Kerr modes with pair creation on a pentagon

The a are boson annihilation operators, with no limit on the numbers n = a†a. Enclose the lowest eigenvalue E₀ of
  (a) H = −4a₁†a₁ − 4a₂†a₂ − 4a₃†a₃ − 4a₄†a₄ − 4a₅†a₅ + a₁†²a₁² + a₂†²a₂² + a₃†²a₃² + a₄†²a₄² + a₅†²a₅² − (3a₁a₂ + 3a₁a₅ + 3a₁² + 3a₂a₃ + 3a₂² + 3a₃a₄ + 3a₃² + 3a₄a₅ + 3a₄² + 3a₅² + h.c.)
  (b) H = −2a₁†a₁ − 2a₂†a₂ − 2a₃†a₃ − 4a₄†a₄ − 4a₅†a₅ + 2a₁†²a₁² + 2a₂†²a₂² + 2a₃†²a₃² + a₄†²a₄² + a₅†²a₅² − (6a₁a₂ + 4a₁a₅ + 2a₁² + 6a₂a₃ + 6a₂² + 4a₃a₄ + 2a₃² + 3a₄a₅ + 2a₄² + 2a₅² + h.c.)
  (c) H = −8a₁†a₁ − 8a₂†a₂ − 8a₃†a₃ − 8a₄†a₄ − 8a₅†a₅ + a₁†²a₁² + a₂†²a₂² + a₃†²a₃² + a₄†²a₄² + a₅†²a₅² − (4a₁a₂ + 4a₁a₅ + 8a₁² + 4a₂a₃ + 8a₂² + 4a₃a₄ + 8a₃² + 4a₄a₅ + 8a₄² + 8a₅² + h.c.)

Bounds are rounded outwards (lower ones down, upper ones up). Percentages come from the rounded numbers as printed.

(a) With |A|² = A†A, put each term that changes the n's into a square:
  3|a₁ − a₂†|² = 3 + 3a₁†a₁ + 3a₂†a₂ − (3a₁a₂ + h.c.)
  3|a₁ − a₅†|² = 3 + 3a₁†a₁ + 3a₅†a₅ − (3a₁a₅ + h.c.)
  3|a₂ − a₃†|² = 3 + 3a₂†a₂ + 3a₃†a₃ − (3a₂a₃ + h.c.)
  3|a₃ − a₄†|² = 3 + 3a₃†a₃ + 3a₄†a₄ − (3a₃a₄ + h.c.)
  3|a₄ − a₅†|² = 3 + 3a₄†a₄ + 3a₅†a₅ − (3a₄a₅ + h.c.)
  (3/8)|−8 + a₁²|² = 24 + (3/8)a₁†²a₁² − (3a₁² + h.c.)
  (3/8)|−8 + a₂²|² = 24 + (3/8)a₂†²a₂² − (3a₂² + h.c.)
  (3/8)|−8 + a₃²|² = 24 + (3/8)a₃†²a₃² − (3a₃² + h.c.)
  (3/8)|−8 + a₄²|² = 24 + (3/8)a₄†²a₄² − (3a₄² + h.c.)
  (3/8)|−8 + a₅²|² = 24 + (3/8)a₅†²a₅² − (3a₅² + h.c.)
Since a†²a² = n(n − 1), what is left is −135 and a function of each whole number n:
  (5/8)n₁(n₁ − 1) − 10n₁ ≥ −45, at n₁ = 8
  (5/8)n₂(n₂ − 1) − 10n₂ ≥ −45, at n₂ = 8
  (5/8)n₃(n₃ − 1) − 10n₃ ≥ −45, at n₃ = 8
  (5/8)n₄(n₄ − 1) − 10n₄ ≥ −45, at n₄ = 8
  (5/8)n₅(n₅ − 1) − 10n₅ ≥ −45, at n₅ = 8
The squares are nonnegative, so adding all this gives E₀ ≥ −360.

For an upper bound, take coherent states with α = (2.8, 2.8, 2.8, 2.8, 2.8), which replace each a and a† by its α. Then ⟨H⟩ = −4·7.84 − 4·7.84 − 4·7.84 − 4·7.84 − 4·7.84 + 61.4656 + 61.4656 + 61.4656 + 61.4656 + 61.4656 − 6·7.84 − 6·7.84 − 6·7.84 − 6·7.84 − 6·7.84 − 6·7.84 − 6·7.84 − 6·7.84 − 6·7.84 − 6·7.84 = −319.872.

Hence −360 ≤ E₀ ≤ −319.872, a gap of 13% of the trial energy's depth below the vacuum (at 0).

(b) Take
  (1/2)|4a₁ − 3a₂†|² = 9/2 + 8a₁†a₁ + (9/2)a₂†a₂ − (6a₁a₂ + h.c.)
  (1/3)|4a₁ − 3a₅†|² = 3 + (16/3)a₁†a₁ + 3a₅†a₅ − (4a₁a₅ + h.c.)
  6|a₂ − a₃†|² = 6 + 6a₂†a₂ + 6a₃†a₃ − (6a₂a₃ + h.c.)
  (1/3)|4a₃ − 3a₄†|² = 3 + (16/3)a₃†a₃ + 3a₄†a₄ − (4a₃a₄ + h.c.)
  3|a₄ − a₅†|² = 3 + 3a₄†a₄ + 3a₅†a₅ − (3a₄a₅ + h.c.)
  (2/5)|−5 + a₁²|² = 10 + (2/5)a₁†²a₁² − (2a₁² + h.c.)
  |−6 + a₂²|² = 36 + a₂†²a₂² − (6a₂² + h.c.)
  (1/2)|−4 + a₃²|² = 8 + (1/2)a₃†²a₃² − (2a₃² + h.c.)
  (2/7)|−7 + a₄²|² = 14 + (2/7)a₄†²a₄² − (2a₄² + h.c.)
  (2/7)|−7 + a₅²|² = 14 + (2/7)a₅†²a₅² − (2a₅² + h.c.)
What is left is −203/2 and
  (8/5)n₁(n₁ − 1) − (46/3)n₁ ≥ −134/3, at n₁ = 5
  n₂(n₂ − 1) − (25/2)n₂ ≥ −91/2, at n₂ = 7
  (3/2)n₃(n₃ − 1) − (40/3)n₃ ≥ −110/3, at n₃ = 5
  (5/7)n₄(n₄ − 1) − 10n₄ ≥ −40, at n₄ = 7
  (5/7)n₅(n₅ − 1) − 10n₅ ≥ −40, at n₅ = 7
So E₀ ≥ −925/3 ≥ −308.3334.

For an upper bound, take coherent states with α = (2, 2.5, 2, 2.5, 2.5). Then ⟨H⟩ = −2·4 − 2·6.25 − 2·4 − 4·6.25 − 4·6.25 + 2·16 + 2·39.0625 + 2·16 + 39.0625 + 39.0625 − 12·5 − 8·5 − 4·4 − 12·5 − 12·6.25 − 8·5 − 4·4 − 6·6.25 − 4·6.25 − 4·6.25 = −252.75.

Hence −308.3334 ≤ E₀ ≤ −252.75, a gap of 22% of the trial energy's depth below the vacuum (at 0).

(c) Take
  4|a₁ − a₂†|² = 4 + 4a₁†a₁ + 4a₂†a₂ − (4a₁a₂ + h.c.)
  4|a₁ − a₅†|² = 4 + 4a₁†a₁ + 4a₅†a₅ − (4a₁a₅ + h.c.)
  4|a₂ − a₃†|² = 4 + 4a₂†a₂ + 4a₃†a₃ − (4a₂a₃ + h.c.)
  4|a₃ − a₄†|² = 4 + 4a₃†a₃ + 4a₄†a₄ − (4a₃a₄ + h.c.)
  4|a₄ − a₅†|² = 4 + 4a₄†a₄ + 4a₅†a₅ − (4a₄a₅ + h.c.)
  (2/3)|−12 + a₁²|² = 96 + (2/3)a₁†²a₁² − (8a₁² + h.c.)
  (2/3)|−12 + a₂²|² = 96 + (2/3)a₂†²a₂² − (8a₂² + h.c.)
  (2/3)|−12 + a₃²|² = 96 + (2/3)a₃†²a₃² − (8a₃² + h.c.)
  (2/3)|−12 + a₄²|² = 96 + (2/3)a₄†²a₄² − (8a₄² + h.c.)
  (2/3)|−12 + a₅²|² = 96 + (2/3)a₅†²a₅² − (8a₅² + h.c.)
What is left is −500 and
  (1/3)n₁(n₁ − 1) − 16n₁ ≥ −200, at n₁ = 24
  (1/3)n₂(n₂ − 1) − 16n₂ ≥ −200, at n₂ = 24
  (1/3)n₃(n₃ − 1) − 16n₃ ≥ −200, at n₃ = 24
  (1/3)n₄(n₄ − 1) − 16n₄ ≥ −200, at n₄ = 24
  (1/3)n₅(n₅ − 1) − 16n₅ ≥ −200, at n₅ = 24
So E₀ ≥ −1500.

For an upper bound, take coherent states with α = (4, 4, 4, 4, 4). Then ⟨H⟩ = −8·16 − 8·16 − 8·16 − 8·16 − 8·16 + 256 + 256 + 256 + 256 + 256 − 8·16 − 8·16 − 16·16 − 8·16 − 16·16 − 8·16 − 16·16 − 8·16 − 16·16 − 16·16 = −1280.

Hence −1500 ≤ E₀ ≤ −1280, a gap of 17% of the trial energy's depth below the vacuum (at 0).